The kinetic energy of benzonitrile from density matrices under an energy cap

Benzonitrile, C₇H₅N, is the planar ring C(CN)–CH–CH–CH–CH–CH, numbered 1 to 6 in that order, with C7–N8 on C1. The ring atoms lie on a circle in the yz plane, with z pointing from its centre to C1 and numbers increasing from +z towards +y, and outside bonds are radial. Its bonds, and their symmetric copies, are C1–C2 = 1.41, C2–C3 = 1.40, C3–C4 = 1.40, C1–C7 = 1.44, C7–N8 = 1.16 and C–H = 1.09 Å. Ĥ is the Coulomb Hamiltonian of 8 π electrons (46 more are frozen) in 8 orbitals: π₁² π₂² π₃² π₄² of Hartree–Fock (RHF) in cc-pVDZ, and the 4 virtual π combinations closest to the STO-3G space. Its rounded integrals define a finite-basis problem, not the continuum one. Energies are in mEh, with totals counted from E(RHF) = −322.461 Eh. The Fock levels are π₁ −548 (24% on C1), π₂ −478 (34% on N8), π₃ −362, π₄ −355 (29% on C1), π₅ 165 (26% on C4), π₆ 212, π₇ 349 (31% on C7) and π₈ 465 (23% on C1). Percentages are uncertified weights of orbitals on atoms and, below, of vectors in excitations i → a of the RHF determinant (only the largest are listed).

ψ is the lowest of 924 ¹A₁ states (in C₂v), and A is the kinetic energy, ½Σp² over the 8 active electrons (in Eh). Operators are projected on these states. Enclose ⟨A⟩ in ψ by semidefinite programs over the 616 elements of the one- and two-electron density matrices, given the electron number N, the spin S and an upper bound U on the energy. Bounds are rounded outwards. Widths are taken from the printed bounds; other table entries, intermediate steps and diagnostics use unrounded values.

The one-electron matrix of A has the rounded eigenvalues 0.881, 1.022, 1.035, 1.31, 2.003, 2.013, 2.334, 2.6. Filling the unrounded ones from either end with 4 pairs gives A₋ = 8.49 ≤ A ≤ A₊ = 17.91. Shell by shell, RHF gives 2×0.947 (π₁) + 2×1.192 (π₂) + 2×1.035 (π₃) + 2×1.156 (π₄) ≈ 8.66. Every state has ⟨O†O⟩ ≥ 0 for O ~ aa (D), a†a† (Q) and a†a (G), and ⟨O†O + OO†⟩ ≥ 0 for aaa (T1). For O ~ a†a that keep its spin and spatial symmetry, the eigenstate ψ also obeys 16 Brillouin equations ⟨[Ĥ, O]⟩ = 0 (B) and, being the lowest, stability, ⟨[O†, [Ĥ, O]]⟩ ≥ 0 (St). So ⟨A⟩ lies between the extremes of A over all density matrices that pass these tests and have ⟨Ĥ⟩ ≤ U; no gap is needed. With U = −92.98, from full CI, verified dual solutions give these intervals, whose widths are in units of 0.251, the distance from RHF's 8.659 to the uncertified true 8.910:
conditions | largest block | seconds | energy ≥ | ⟨A⟩ | width
D and occupations ≤ 2 | 24 | 0.81 | −1900 | [8.49, 16.39] | 31
DQ | 24 | 1.3 | −605 | [8.56, 13.84] | 21
DQG | 40 | 2.7 | −108 | [8.73, 9.22] | 2.0
DQG + B | 40 | 2.6 | −108 | [8.77, 9.20] | 1.7
DQG + T1 | 94 | 9.7 | −96.3 | [8.81, 9.05] | 0.96
DQG + T1 + B | 94 | 9.8 | −96.3 | [8.83, 9.04] | 0.84

B removes 12% of the DQG width. It cannot raise the energy bound, since the relaxed set is closed under orbital rotations. T1 takes the distance from that bound to U from 15.02 to 3.32, for which a square-root law predicts a width of 0.49×√(3.32/15.02) ≈ 0.23; it is 0.24. Keeping occupations between 0 and 2, DQG + B gives [8.75, 9.27] without D, [8.75, 9.23] without Q and [8.67, 13.84] without G.

On states of this N and S, with the squares O†O sorted by O's spin, the DQG certificates read, with rounded multipliers, A − 8.73 ⪰ 0.00612(U − Ĥ) + squares, whose mean in ψ includes 38% from triplet G, 34% from singlet G and 13% from singlet D; and 9.22 − A ⪰ 0.0105(U − Ĥ) + squares, whose mean in ψ includes 36% from singlet G, 27% from triplet G and 22% from singlet D. DQG's extreme one-electron density matrices (uncertified) differ most in:
element | of A | at the minimum | in ψ | at the maximum
π₅ | 2.012 | 0.050 | 0.089 | 0.181
π₃ | 1.035 | 1.961 | 1.922 | 1.834
π₄ | 1.156 | 1.955 | 1.917 | 1.830
π₆ | 2.003 | 0.039 | 0.079 | 0.161
The minimum has |⟨[Ĥ, O]⟩| = 82 for the rotation of π₂ into π₇, and a violated doublet T1 condition, led by a(π₃) a(π₃) a(π₆). The maximum has |⟨[Ĥ, O]⟩| = 62 for the rotation of π₂ into π₇, and a violated doublet T1 condition, led by a(π₃) a(π₃) a(π₆).

Looser caps give these intervals, beside the extremes over genuine states under the same cap:
cap U | all ¹A₁ states (uncertified) | DQG | DQG + B | DQG + B + St
none | – | [8.49, 17.91] | [8.65, 17.67] | [8.65, 13.80]
0 (RHF) | [8.53, 9.72] | [8.53, 9.83] | [8.65, 9.80] | [8.65, 9.80]
−85.3 (CISD) | [8.76, 9.10] | [8.69, 9.29] | [8.74, 9.27] | [8.74, 9.27]
−92.98 (full CI) | [8.9049, 8.9146] | [8.73, 9.22] | [8.77, 9.20] | [8.77, 9.20]

With no cap, B and St leave 55% of DQG's interval, and B alone 96%. The RHF value, 8.659, is first excluded by DQG, and DQG + T1 + B proves that correlation in this space raises ⟨A⟩ by 0.17 to 0.39 Eh.